Magnetization steps of spins 1/2 on a Möbius ladder with 10 rungs

All 20 sites have spin s = 1/2. H = Σ J Sᵢ·Sⱼ over 30 bonds:
J = 1 on the path 1–2–…–20, 1–11, 1–20, 2–12, 3–13, 4–14, 5–15, 6–16, 7–17, 8–18, 9–19, 10–20
Bound the lowest energy E(S) of each total spin. With M the total Sᶻ, which M are provably the ground state's in H − hM?

Bounds on E(S) are rounded outwards (lower ones down, upper ones up), and the largest ε is rounded up. Gaps, steps and percentages come from the printed numbers.

The polarized state has E(10) = 30×0.25 = 7.5. A magnon Σ uᵢS⁻ᵢ lowers this by ε if εuᵢ = Σⱼ J sⱼ(uᵢ − uⱼ). Here Σⱼ J sⱼ is 1.5 on every site, which leads to ε(ε − 2)³(ε² − (3/2)ε + 1/4)²(ε² − (5/2)ε + 5/4)²(ε⁴ − 8ε³ + (91/4)ε² − 27ε + 181/16)² = 0. The largest ε is the top root of ε⁴ − 8ε³ + (91/4)ε² − 27ε + 181/16, just under 2.9511 (2-fold). Magnons are bosons whose hard cores and SᶻSᶻ repulsion (J > 0) only raise the energy, so E(10 − k) ≥ 7.5 − 2.9511k, and ε is the saturation field.

For S = 3, split H − 2M into solvable pieces and their symmetry images, whose minima add up to a lower bound. S(A) sums the spins on the sites A, and a ⊗ b → c gives the sizes of two spins and of their sum. M′ is a piece's own M:
  0.5 S₁·S₂ − 0.5M′ is least at 1/2 ⊗ 1/2 → 0: 0.5×(−0.75) − 0.5×0 = −0.375 [20 images]
  0.5 S(1,10)·S(11,20) − 0.5M′ is least at 1 ⊗ 1 → 0: 0.5×(−2) − 0.5×0 = −1 [10 images]
Bonds in several pieces get their full J: 2×0.5 = 1 on 1–2, 1–11 (and bonds equivalent by symmetry). The pieces' fields total 4×0.5 = 2 on every site. The sum is −20×0.375 − 10×1 = −17.5, so at M = S, E(S) ≥ −17.5 + 2S.

A moment bound minimizes ⟨H⟩ requiring only ⟨O†O⟩ ≥ 0 for spin polynomials O of a given degree (at degree 3, scalars and vectors on connected sites), and that S² acts as S(S+1) in the moments used. From degree 2 it also uses two facts about a sector's lowest state: ⟨[H, Sᵢ·Sⱼ×Sₖ]⟩ = 0, and ⟨[O, [H, O]]⟩ ≥ 0 for O = Σ c Sᵢ·Sⱼ. At S = 3 the sizes are 10 (<0.1 s), 440 (1 s) and 968 (3 s) moments. Certified bounds on E(S), with the pieces retuned for each S:
S | multiplets | magnons ≥ | pieces ≥ | degree 1 ≥ | degree 2 ≥ | degree 3 ≥ | trial ≤
9 | 19 | 4.548 | 4.500 | −8.487 | 4.547 | 4.548 | 4.549
8 | 170 | 1.597 | 1.500 | −11.143 | 1.493 | 1.595 | 1.696
7 | 950 | −1.354 | −1.500 | −13.503 | −1.283 | −1.171 | −0.969
6 | 3705 | −4.305 | −4.500 | −15.569 | −3.817 | −3.651 | −3.377
5 | 10,659 | −7.256 | −7.500 | −17.340 | −6.025 | −5.826 | −5.495
4 | 23,256 | −10.207 | −9.500 | −18.815 | −7.866 | −7.686 | −7.311
3 | 38,760 | −13.158 | −11.500 | −19.996 | −9.367 | −9.211 | −8.812
2 | 48,450 | −16.109 | −12.500 | −20.881 | −10.513 | −10.379 | −9.990
1 | 41,990 | −19.060 | −12.500 | −21.471 | −11.275 | −11.177 | −10.865
0 | 16,796 | −22.011 | −12.500 | −21.766 | −11.618 | −11.562 | −11.543

Relative to the spectrum's width, about 7.5 + 11.543 = 19.043, the worst gaps to the trial energies are 55% for magnons (at S = 0), 14% for pieces (at S = 3), 68% for degree 1 (at S = 9), 2.9% for degree 2 (at S = 3) and 2.1% for degree 3 (at S = 3).

M = S is lowest wherever its trial energy − hS is below the lower bound − hS′ of every other spin S′. That proves these steps below saturation:
  M = 0 between h = 0 and −11.177 + 11.543 = 0.366
This, at M = 0, spans 12% of the saturation field. The table leaves M = 1, 2, 3, 4, 5, 6, 7, 8 and 9 undecided.